Magnetization steps of spins 1/2 on a nonagonal prism

All 18 sites have spin s = 1/2. H = Σ J Sᵢ·Sⱼ over 27 bonds:
J = 1 on the path 1–2–…–9, the path 10–11–…–18, 1–9, 1–10, 2–11, 3–12, 4–13, 5–14, 6–15, 7–16, 8–17, 9–18, 10–18
Bound the lowest energy E(S) of each total spin. With M the total Sᶻ, which M are provably the ground state's in H − hM?

Bounds on E(S) are rounded outwards (lower ones down, upper ones up), and the largest ε is rounded up. Gaps, steps and percentages come from the printed numbers.

The polarized state has E(9) = 27×0.25 = 6.75. A magnon Σ uᵢS⁻ᵢ lowers this by ε if εuᵢ = Σⱼ J sⱼ(uᵢ − uⱼ). Here Σⱼ J sⱼ is 1.5 on every site, which leads to ε(ε − 1)(ε − 3/2)²(ε − 5/2)²(ε³ − 3ε² + (9/4)ε − 3/8)²(ε³ − 6ε² + (45/4)ε − 53/8)² = 0. The largest ε is the top root of ε³ − 6ε² + (45/4)ε − 53/8, just under 2.9397 (2-fold). Magnons are bosons whose hard cores and SᶻSᶻ repulsion (J > 0) only raise the energy, so E(9 − k) ≥ 6.75 − 2.9397k, and ε is the saturation field.

For S = 3, split H − 2M into solvable pieces and their symmetry images, whose minima add up to a lower bound. S(A) sums the spins on the sites A, and a ⊗ b → c gives the sizes of two spins and of their sum. M′ is a piece's own M:
  0.5 S₁·S₂ − 0.5M′ is least at 1/2 ⊗ 1/2 → 0: 0.5×(−0.75) − 0.5×0 = −0.375 [18 images]
  0.5 S(1,11)·S(2,10) − 0.5M′ is least at 1 ⊗ 1 → 0: 0.5×(−2) − 0.5×0 = −1 [9 images]
Bonds in several pieces get their full J: 2×0.5 = 1 on 1–2, 1–10 (and bonds equivalent by symmetry). The pieces' fields total 4×0.5 = 2 on every site. The sum is −18×0.375 − 9×1 = −15.75, so at M = S, E(S) ≥ −15.75 + 2S.

A moment bound minimizes ⟨H⟩ requiring only ⟨O†O⟩ ≥ 0 for spin polynomials O of a given degree (at degree 3, scalars and vectors on connected sites), and that S² acts as S(S+1) in the moments used. From degree 2 it also uses two facts about a sector's lowest state: ⟨[H, Sᵢ·Sⱼ×Sₖ]⟩ = 0, and ⟨[O, [H, O]]⟩ ≥ 0 for O = Σ c Sᵢ·Sⱼ. At S = 3 the sizes are 9 (<0.1 s), 317 (0.5 s) and 767 (1 s) moments. Certified bounds on E(S), with the pieces retuned for each S:
S | multiplets | magnons ≥ | pieces ≥ | degree 1 ≥ | degree 2 ≥ | degree 3 ≥ | trial ≤
8 | 17 | 3.810 | 3.750 | −7.678 | 3.809 | 3.810 | 3.811
7 | 135 | 0.870 | 0.750 | −10.291 | 0.784 | 0.879 | 0.990
6 | 663 | −2.070 | −2.250 | −12.577 | −1.931 | −1.819 | −1.601
5 | 2244 | −5.009 | −5.250 | −14.537 | −4.347 | −4.185 | −3.893
4 | 5508 | −7.949 | −7.750 | −16.170 | −6.366 | −6.202 | −5.856
3 | 9996 | −10.889 | −9.750 | −17.477 | −7.997 | −7.858 | −7.478
2 | 13,260 | −13.828 | −11.250 | −18.456 | −9.239 | −9.121 | −8.745
1 | 11,934 | −16.768 | −11.250 | −19.110 | −10.068 | −9.975 | −9.675
0 | 4862 | −19.708 | −11.250 | −19.436 | −10.445 | −10.395 | −10.379

Relative to the spectrum's width, about 6.75 + 10.379 = 17.129, the worst gaps to the trial energies are 54% for magnons (at S = 0), 15% for pieces (at S = 2), 67% for degree 1 (at S = 8), 3.0% for degree 2 (at S = 3) and 2.2% for degree 3 (at S = 3).

M = S is lowest wherever its trial energy − hS is below the lower bound − hS′ of every other spin S′. That proves these steps below saturation:
  M = 0 between h = 0 and −9.975 + 10.379 = 0.404
  M = 7 between h = 0.99 + 1.819 = 2.809 and 3.81 − 0.99 = 2.82
  M = 8 between h = 3.811 − 0.879 = 2.932 and 6.75 − 3.811 = 2.939
The widest of these, at M = 0, spans 14% of the saturation field. The table leaves M = 1, 2, 3, 4, 5 and 6 undecided.